Certified correlations of the spin-(1, ½) Heisenberg zigzag ladder with unequal legs

Each cell n ∈ ℤ has spins aₙ and bₙ of lengths 1 and ½ (ħ = 1), and

H = Σₙ [aₙ·bₙ + bₙ·aₙ₊₁ + 0.25 aₙ·aₙ₊₁ + 2 bₙ·bₙ₊₁].

Bound the mean of O = aₙ·bₙ₊₁, averaged over n, in every ground state, and then other correlations.

Bounds, including those on probabilities, are rounded outwards (lower ones down, upper ones up). Widths and probabilities come from the printed bounds.

The spectrum of O runs from −1 to 0.5. A matrix-product state of bond dimension χ = 48 has energy at most U = −1.3984 per cell. A ground state of H is a trial state for H + tΣₙO, so if that operator's energy is at least L(t), then t⟨O⟩ ≥ L(t) − U.

For t = 0.5, that operator is the sum of the translates of

K = 0.3 a₁·b₁ + 0.35 a₂·b₂ + 0.35 a₃·b₃ + 0.2 b₁·a₂ + 0.8 b₂·a₃ + 0.1 a₁·a₂ + 0.15 a₂·a₃ + b₁·b₂ + b₂·b₃ + 0.4 a₁·b₂ + 0.1 a₂·b₃.

The lowest sectors of K begin at −1.562 for total spin ½, −1.571 for 3/2 and −1.328 for 5/2. So ⟨O⟩ ≥ (−1.571 + 1.3984)/0.5 ≥ −0.346.

Averaged over translations, any state's density matrix on the consecutive sites b₁, a₂, b₂, a₃, b₃, a₄, b₄, a₅, b₅ (written b₁…b₅) has equal marginals on its first and last seven spins. Minimizing the energy over all such matrices, at round values of t picked with hindsight from the optimization below, gives:

t | L(t) | ⟨O⟩
−2 | −2.328 | ≤ 0.465
−1 | −1.857 | ≤ 0.459
−0.5 | −1.633 | ≤ 0.470
0.1 | −1.4114 | ≥ −0.130
0.2 | −1.4023 | ≥ −0.020
0.5 | −1.526 | ≥ −0.256

With t optimized for each side, and shown rounded, the interval closes as follows. Each row rests on separate certificates, which are not printed. At infinite t, H drops out, which leaves a bound on O alone, such as an end of its spectrum. Widths are fractions of the operator's spectral range.

best cluster tried of each length, by L(0) | L(0) | best t (lower, upper) | ⟨O⟩ | width | time
a₁…b₂ | −2.00001 | 2.26, −∞ | −0.948 to 0.5 | 97% | 0.2 s
b₁…b₃ | −1.552 | 0.283, −∞ | −0.714 to 0.5 | 81% | 0.07 s
a₁…b₃ | −1.512 | 0.38, −9.6 | −0.320 to 0.5 | 55% | 0.1 s
a₁…a₄ | −1.493 | 0.314, −2.1 | −0.288 to 0.482 | 51% | 0.2 s
a₁…b₄ | −1.454 | 0.1970214, −1.14 | −0.241 to 0.464 | 47% | 0.9 s
b₁…b₅ | −1.440 | 0.178, −0.97 | −0.002 to 0.458 | 31% | 4 s

Without any U, b₁…b₅ allows −1 to 0.5; with U = −0.87499 (χ = 1), −0.836 to 0.5; with U = −1.223 (χ = 2), −0.580 to 0.5; with U = −1.313 (χ = 4), −0.420 to 0.497; with U = −1.37 (χ = 8), −0.156 to 0.479.

The same method bounds other means. The last two columns, from the density matrix that gives L(0) and from the trial state, are uncertified.

operator | spectral range | proved on b₁…b₅ | width | at L(0) | trial state
aₙ·bₙ | 1.5 | −0.606 to 0.152 | 51% | −0.240 | −0.247
aₙ·aₙ₊₁ | 3 | −1.387 to −0.796 | 20% | −1.155 | −1.073
bₙ·bₙ₊₁ | 1 | −0.421 to −0.224 | 20% | −0.336 | −0.318
aₙ·bₙ₊₁ | 1.5 | −0.002 to 0.458 | 31% | 0.314 | 0.286
aₙ·aₙ₊₂ | 3 | −0.373 to 0.798 | 39% | 0.308 | 0.225
bₙ·bₙ₊₂ | 1 | −0.054 to 0.185 | 24% | 0.081 | 0.066
aₙ·bₙ₊₂ | 1.5 | −0.550 to −0.020 | 35% | −0.363 | −0.250
aₙ·aₙ₊₃ | 3 | −0.973 to 0.855 | 61% | 0.163 | 0.130
bₙ·bₙ₊₃ | 1 | −0.204 to 0.181 | 39% | 0.002 | 0.003

These averages over n have consequences. The spins aₙ and bₙ add up to ½ with mean probability 23.2 to 73.8%. The signs of ⟨aₙ·bₙ⟩, ⟨aₙ·bₙ₊₁⟩, ⟨aₙ·aₙ₊₂⟩, ⟨bₙ·bₙ₊₂⟩, ⟨aₙ·aₙ₊₃⟩ and ⟨bₙ·bₙ₊₃⟩ stay open.